Bottom of the lowest band, from local energies, in a simple cubic lattice with space group P4̄3m

A particle in the infinite continuum has H = −∇² + V, where

V = −0.5 C₁ − C₂
C₁ = cos x + cos y + cos z
C₂ = sin x sin y sin z

Lengths are in units of a/2π and energies of (2πħ/a)²/2m, for a cube of side a. Reciprocal vectors G = (h, j, l) have integer entries, and |G|² = h² + j² + l². Bound the least energy E₀, which is measured from V's mean. “+ cyclic” adds the two images, under x → y → z → x, of all the terms before it in its sum.

Bounds are rounded outwards (lower ones down, upper ones up). Percentages come from the printed numbers.

Term by term V ≥ −(0.5×3 + 1×1) = −2.5, and subdividing the cell proves V ≥ v = −1.51. To improve on E₀ ≥ −1.51, write H = (∇ + ∇S)†·(∇ + ∇S) + ε, with S real and periodic. Here ε = V + ∇²S − |∇S|² is the local energy of exp(−S). The first term is nonnegative and annihilates exp(−S), so min ε ≤ E₀ ≤ max ε (Barta).

Build S from C₁ and C₂. Each symmetrized wave C below has −∇²C = tC, so its coefficient in ∇Cᵢ·∇Cⱼ is that in CᵢCⱼ times (tᵢ + tⱼ − t)/2.

wave | t | size at most
C₁ | 1 | 3
C₂ | 3 | 1
C₃ = cos(x + y) + cos(x − y) + cyclic | 2 | 6
C₄ = cos 2x + cos 2y + cos 2z | 4 | 3
C₅ = sin 2x sin y sin z + cyclic | 6 | 3
C₆ = cos(2x + 2y) + cos(2x − 2y) + cyclic | 8 | 6
C₇ = cos 2x cos 2y cos 2z | 12 | 1

C₁² = 3/2 + C₃ + (1/2) C₄, so |∇C₁|² = 3/2 − (1/2) C₄
C₁C₂ = (1/2) C₅, so ∇C₁·∇C₂ = −(1/2) C₅
C₂² = 1/8 − (1/8) C₄ + (1/16) C₆ − (1/8) C₇, so |∇C₂|² = 3/8 − (1/8) C₄ − (1/16) C₆ + (3/8) C₇

For S = s₁C₁ + s₂C₂, ε has mean −1.5 s₁² − 0.375 s₂², and its terms include C₁ times −0.5 − s₁ and C₂ times −1 − 3 s₂.

The coefficients −0.5 and −1/3 would make ∇²S cancel V. Tuned for a term-by-term estimate, S = −0.34 C₁ − 0.33 C₂ gives
ε = −0.2142375 − 0.16 C₁ − 0.01 C₂ + 0.0714125 C₄ + 0.1122 C₅ + 0.00680625 C₆ − 0.0408375 C₇.
The waves add up to at most 1.1226 in size, so E₀ ≥ −1.337.

Tuned for the true minimum, S = −0.33 C₁ − 0.25 C₂ gives
ε = −0.1867875 − 0.17 C₁ − 0.25 C₂ + 0.0622625 C₄ + 0.0825 C₅ + 0.00390625 C₆ − 0.0234375 C₇.
At (π/2, π/2, π/2), ε ≈ −0.577, and subdivision proves −0.583 ≤ ε ≤ 0.52 everywhere.

Since min ε is concave in S, it can be maximized numerically, and then proved by subdivision. The listed waves join S in order of their terms' sizes in the last ε above. The shortfall is measured from the upper end of −0.3713 ≤ E₀ ≤ −0.3712, which Ritz's method and a Schur complement give in 801 fully symmetric functions (the ground state is positive, so it has that symmetry).

waves in S | rounded coefficients of C₁, C₂ | E₀ ≥ | relative shortfall | time
C₁ and C₂ | −0.32, −0.25 | −0.581 | 57% | 37 ms
+ C₄, C₅ | −0.43, −0.30 | −0.442 | 19% | 0.1 s
+ C₃, C₆, C₇ | −0.42, −0.30 | −0.420 | 13% | 0.98 s
+ 7 more from the previous row's ε | −0.45, −0.33 | −0.386 | 4.0% | 0.5 s

Add one wave to C₁ and C₂ and optimize again. C₃ with a rounded coefficient of −0.028 gives E₀ ≥ −0.561 (removing 9.5% of the shortfall), C₄ with 0.014 gives −0.531 (24%), C₅ with 0.011 gives −0.539 (20%), C₆ with −0.0020 gives −0.553 (13%) and C₇ with 0.0048 gives −0.562 (9.1%).

Second-order perturbation theory gives −0.5²×(3/2)/1 − 1²×(1/8)/3 ≈ −0.4167, which is provably too low, by about 12% of |E₀|.